Ground-state phase diagram of the 4-state Potts model on the fluorite lattice

The infinite fluorite lattice has sites (0,0,0) of type A and (1,1,−1), (1,1,1) of type B, repeated with periods (2,2,0), (2,0,2) and (0,2,2), with metric R² = x² + y² + z². Each site has one of 4 colours s, and H = Σ J δ(sᵢ, sⱼ), counting each pair once, with couplings labelled by symmetry class.

class | R² | example | pairs per site
1 | 3 | (0,0,0) to (1,1,1), A–B | 8/3
2 | 4 | (−1,1,1) to (1,1,1), B–B | 2
3 | 8 | (−1,−1,1) to (1,1,1), B–B | 4

Bound the ground-state energy per site, E₀, for all real J₁, J₂ and J₃.

With spatial averages P = ⟨δ(sᵢ, sⱼ)⟩, the energy per site is E = (8/3)J₁P₁ + 2J₂P₂ + 4J₃P₃. An inequality that holds in every state of a small cluster can be averaged over all the cluster's symmetry images. That makes it a linear constraint on these moments in any configuration, periodic or not. Below, a, b, c, … are the values on a cluster's sites, in order, and brackets give the classes of their pairs.

On the triangle a (0,0,0), b (−1,−1,1), c (1,1,1) [ab, ac in class 1; bc in 3], weights −1, 1, 1 give ⟨Σ N²⟩ = 3 − 4P₁ + 2P₃ ≥ 1, or L₁ = 1 − 2P₁ + P₃ ≥ 0. Here N is the total weight of the sites of one colour, and 4 integers with a given sum have the least Σ N² when as equal as possible.
On the triangle a (0,0,0), b (−1,1,1), c (1,1,1) [ab, ac in 1; bc in 2], weights −1, 1, 1 give ⟨Σ N²⟩ = 3 − 4P₁ + 2P₂ ≥ 1, or L₂ = 1 − 2P₁ + P₂ ≥ 0.
On (1,−1,1), (−1,1,1), (1,1,1) [ac, bc in 2; ab in 3], weights 1, 1, −1 give ⟨Σ N²⟩ = 3 − 4P₂ + 2P₃ ≥ 1, or L₃ = 1 − 2P₂ + P₃ ≥ 0.
On the tetrahedron a (1,1,−1), b (1,−1,1), c (−1,1,1), d (1,1,1) [ad, bd, cd in 2; ab, ac, bc in 3], weights 1, 1, 1, −1 give ⟨Σ N²⟩ = 4 − 6P₂ + 6P₃ ≥ 1+1, or L₄ = 1 − 3P₂ + 3P₃ ≥ 0.
On a (1,1,−1), b (0,0,0), c (1,−1,1), d (−1,1,1), e (1,1,1) [ab, bc, bd, be in 1; ae, ce, de in 2; ac, ad, cd in 3], weights 1, −1, 1, 1, −1 give ⟨Σ N²⟩ = 5 − 4P₁ − 6P₂ + 6P₃ ≥ 1, or L₅ = 2 − 2P₁ − 3P₂ + 3P₃ ≥ 0.
On the centred tetrahedron a (−1,−1,−1), b (1,1,−1), c (0,0,0), d (1,−1,1), e (−1,1,1) [ac, bc, cd, ce in 1; ab, ad, ae, bd, be, de in 3], unit weights give ⟨Σ N²⟩ = 5 + 8P₁ + 12P₃ ≥ 4+1+1+1, or L₆ = −1 + 4P₁ + 6P₃ ≥ 0.
On a (0,0,0), b (−1,−1,1), c (1,−1,1), d (−1,1,1), e (1,1,1) [ab, ac, ad, ae in 1; bc, bd, ce, de in 2; be, cd in 3], unit weights give ⟨Σ N²⟩ = 5 + 8P₁ + 8P₂ + 4P₃ ≥ 4+1+1+1, or L₇ = −1 + 4P₁ + 4P₂ + 2P₃ ≥ 0.
On the sites of L₆, weights 1, 1, −1, 1, 1 give ⟨Σ N²⟩ = 5 − 8P₁ + 12P₃ ≥ 1+1+1, or L₈ = 1 − 4P₁ + 6P₃ ≥ 0.
On the sites of L₆, weights 1, 1, −2, 1, 1 give ⟨Σ N²⟩ = 8 − 16P₁ + 12P₃ ≥ 1+1, or L₉ = 3 − 8P₁ + 6P₃ ≥ 0.
On the sites of L₇, weights −2, 1, 1, 1, 1 give ⟨Σ N²⟩ = 8 − 16P₁ + 8P₂ + 4P₃ ≥ 1+1, or L₁₀ = 3 − 8P₁ + 4P₂ + 2P₃ ≥ 0.
On a (−1,−1,−1), b (1,−1,−1), c (−1,1,−1), d (1,1,−1), e (0,0,0), f (−1,−1,1), g (1,−1,1), k (−1,1,1), l (1,1,1), with [ab] for δ(a, b), add these lines, whose means follow the arrows:
  −7([ae] + [be] + [ce] + [de] + [ef] + [eg] + [ek] + [el]) → −56P₁
  5([ab] + [ac] + [af] + [bd] + [bg] + [cd] + [ck] + [dl] + [fg] + [fk] + [gl] + [kl]) → 60P₂
  2([ad] + [ag] + [ak] + [bc] + [bf] + [bl] + [cf] + [cl] + [dg] + [dk] + [fl] + [gk]) → 24P₃
Over 4⁹ states the least sum is −14, so L₁₁ = 7 − 28P₁ + 30P₂ + 12P₃ ≥ 0.
On the sites of L₁₁, add:
  −13([ae] + [be] + [ce] + [de] + [ef] + [eg] + [ek] + [el]) → −104P₁
  5([ab] + [ac] + [af] + [bd] + [bg] + [cd] + [ck] + [dl] + [fg] + [fk] + [gl] + [kl]) → 60P₂
  2([ad] + [ag] + [ak] + [bc] + [bf] + [bl] + [cf] + [cl] + [dg] + [dk] + [fl] + [gk]) → 24P₃
Over 4⁹ states the least sum is −38, so L₁₂ = 19 − 52P₁ + 30P₂ + 12P₃ ≥ 0.

These, with the obvious P₁ ≥ 0, P₂ ≥ 0 and 1 − P₃ ≥ 0, enclose a polytope with 17 vertices. As E is linear, its least value at a vertex bounds E₀ from below.

vertex | k with Lₖ = 0 | P₁ | P₂ | P₃ | E
I | 1, 2, 3, 5 | 1 | 1 | 1 | (8J₁ + 6J₂ + 12J₃)/3
II | 2 | 1/2 | 0 | 1 | (4J₁ + 12J₃)/3
III | 3 | 0 | 1 | 1 | 2J₂ + 4J₃
IV | – | 0 | 0 | 1 | 4J₃
V | 1, 2, 9, 10 | 3/4 | 1/2 | 1/2 | 2J₁ + J₂ + 2J₃
VI | 3, 4, 5 | 1/2 | 2/3 | 1/3 | (4J₁ + 4J₂ + 4J₃)/3
VII | 3, 4 | 0 | 2/3 | 1/3 | (4J₂ + 4J₃)/3
VIII | 2, 11, 12 | 1/2 | 0 | 7/12 | (4J₁ + 7J₃)/3
IX | 7 | 0 | 0 | 1/2 | 2J₃
X | 1, 5, 9 | 3/4 | 2/3 | 1/2 | (6J₁ + 4J₂ + 6J₃)/3
XI | 2, 10, 12 | 5/8 | 1/4 | 1/2 | (10J₁ + 3J₂ + 12J₃)/6
XII | 4, 5, 8, 9 | 1/2 | 1/2 | 1/6 | (4J₁ + 3J₂ + 2J₃)/3
XIII | 8, 9, 10, 11, 12 | 1/2 | 1/6 | 1/6 | (4J₁ + J₂ + 2J₃)/3
XIV | 4, 6, 8 | 1/4 | 1/3 | 0 | (2J₁ + 2J₂)/3
XV | 6, 7, 8, 11 | 1/4 | 0 | 0 | 2J₁/3
XVI | 4, 6 | 0 | 1/2 | 1/6 | (3J₂ + 2J₃)/3
XVII | 6, 7 | 0 | 1/6 | 1/6 | (J₂ + 2J₃)/3

Periodic structures realize these:
I: colour 1 everywhere.
II: colour 1 where x + y + z ≡ 3 mod 4; otherwise colour 2 (3-site cell).
III: colour 1 on type A and colour 2 on type B.
IV: colour 1 where x + y + z ≡ 1 mod 4; colour 2 for 3; otherwise colour 3 (3-site cell).
V: colour 1 where x + y − z ≡ 0, 1, 7 mod 8; otherwise colour 2 (6-site cell).
VI: colour 1 where y ≡ 1 mod 4; otherwise colour 2 (6-site cell).
VII: colour 1 where y ≡ 1 mod 4; colour 2 for 0, 2; otherwise colour 3 (6-site cell).
VIII: colour 1 where x + 3y − z ≡ 3 mod 12; colour 2 for 11; colour 3 for 7; otherwise colour 4 (9-site cell).
IX: colour 1 where x + y − z ≡ 1 mod 6; colour 2 for 3; colour 3 for 5; otherwise colour 4 (9-site cell).
X: colour 1 at (1,1,1), (1,1,3); otherwise colour 2, with periods (4,0,0), (0,4,0), (0,0,4) (12-site cell).
XI: colour 1 at (1,1,3); colour 2 at (1,3,1); colour 3 at (3,3,3); otherwise colour 4, with periods (4,0,0), (0,4,0), (0,0,4) (12-site cell).
XII: colour 1 at (1,1,1), (1,1,3); colour 2 at (3,1,1), (3,1,3); otherwise colour 3, with periods (4,0,0), (0,4,0), (0,0,4) (12-site cell).
XIII: colour 1 at (1,1,1), (3,3,3); colour 2 at (3,1,1), (1,3,3); otherwise colour 3, with periods (4,0,0), (0,4,0), (0,0,4) (12-site cell).
XIV: colour 1 at (3,1,3), (3,3,3); colour 2 at (1,1,1), (1,1,3); colour 3 at (0,0,0), (2,2,0), (3,1,1), (3,3,1); otherwise colour 4, with periods (4,0,0), (0,4,0), (0,0,4) (12-site cell).
XV: colour 1 at (3,3,1), (1,1,3); colour 2 at (0,0,0), (1,3,1), (3,1,3); colour 3 at (2,2,0), (1,1,1), (3,3,3); otherwise colour 4, with periods (4,0,0), (0,4,0), (0,0,4) (12-site cell).
XVI: colour 1 at (1,1,1), (1,3,1); colour 2 at (1,1,3), (1,3,3); colour 3 at (0,0,0), (2,2,0), (2,0,2), (0,2,2); otherwise colour 4, with periods (4,0,0), (0,4,0), (0,0,4) (12-site cell).
XVII: colour 1 at (1,1,1), (3,3,3); colour 2 at (1,3,1), (3,1,3), (1,3,3); colour 3 at (3,1,1), (3,3,1), (1,1,3); otherwise colour 4, with periods (4,0,0), (0,4,0), (0,0,4) (12-site cell).

As all 17 are realized, the bound is always exact. A realized vertex is a ground state wherever no adjacent vertex (in brackets) is lower, for example:
XI: 2J₁ + 3J₂ ≥ 0 (V), 2J₃ ≥ 2J₁ + 3J₂ (VIII), 2J₁ + J₂ + 8J₃ ≤ 0 (XIII).
XII: J₂ + 2J₃ ≥ 0 (VI), 2J₁ + J₂ + 4J₃ ≥ 0 (X), J₂ ≤ 0 (XIII), 2J₁ + J₂ + 2J₃ ≤ 0 (XIV).
XIII: J₁ + J₂ + 2J₃ ≥ 0 (V), 5J₃ ≥ J₂ (VIII), 2J₁ + J₂ + 8J₃ ≥ 0 (XI), J₂ ≥ 0 (XII), 2J₁ + J₂ + 2J₃ ≤ 0 (XV).
XIV: 2J₁ + J₂ + 2J₃ ≥ 0 (XII), J₂ ≤ 0 (XV), J₂ + 2J₃ ≥ 2J₁ (XVI).
XV: 2J₁ + 7J₃ ≥ 0 (VIII), 3J₃ ≥ J₁ (IX), 2J₁ + J₂ + 2J₃ ≥ 0 (XIII), J₂ ≥ 0 (XIV), J₂ + 2J₃ ≥ 2J₁ (XVII).
XVI: J₂ + 2J₃ ≥ 0 (VII), 2J₁ ≥ J₂ + 2J₃ (XIV), J₂ ≤ 0 (XVII).
XVII: 4J₃ ≥ J₂ (IX), 2J₁ ≥ J₂ + 2J₃ (XV), J₂ ≥ 0 (XVI).

The last table starts from the box in which each moment has its own range, and admits the Lₖ by cluster size. It counts the region's vertices and those that a structure realizes. The searches whose results were kept took 0.5 s.

inequalities | vertices | realized | relative volume
none | 8 | 3 | 2.22
up to 3 sites | 8 | 4 | 1.11
up to 4 sites | 10 | 5 | 1.08
up to 5 sites | 17 | 15 | 1.01
up to 9 sites | 17 | 17 | 1.00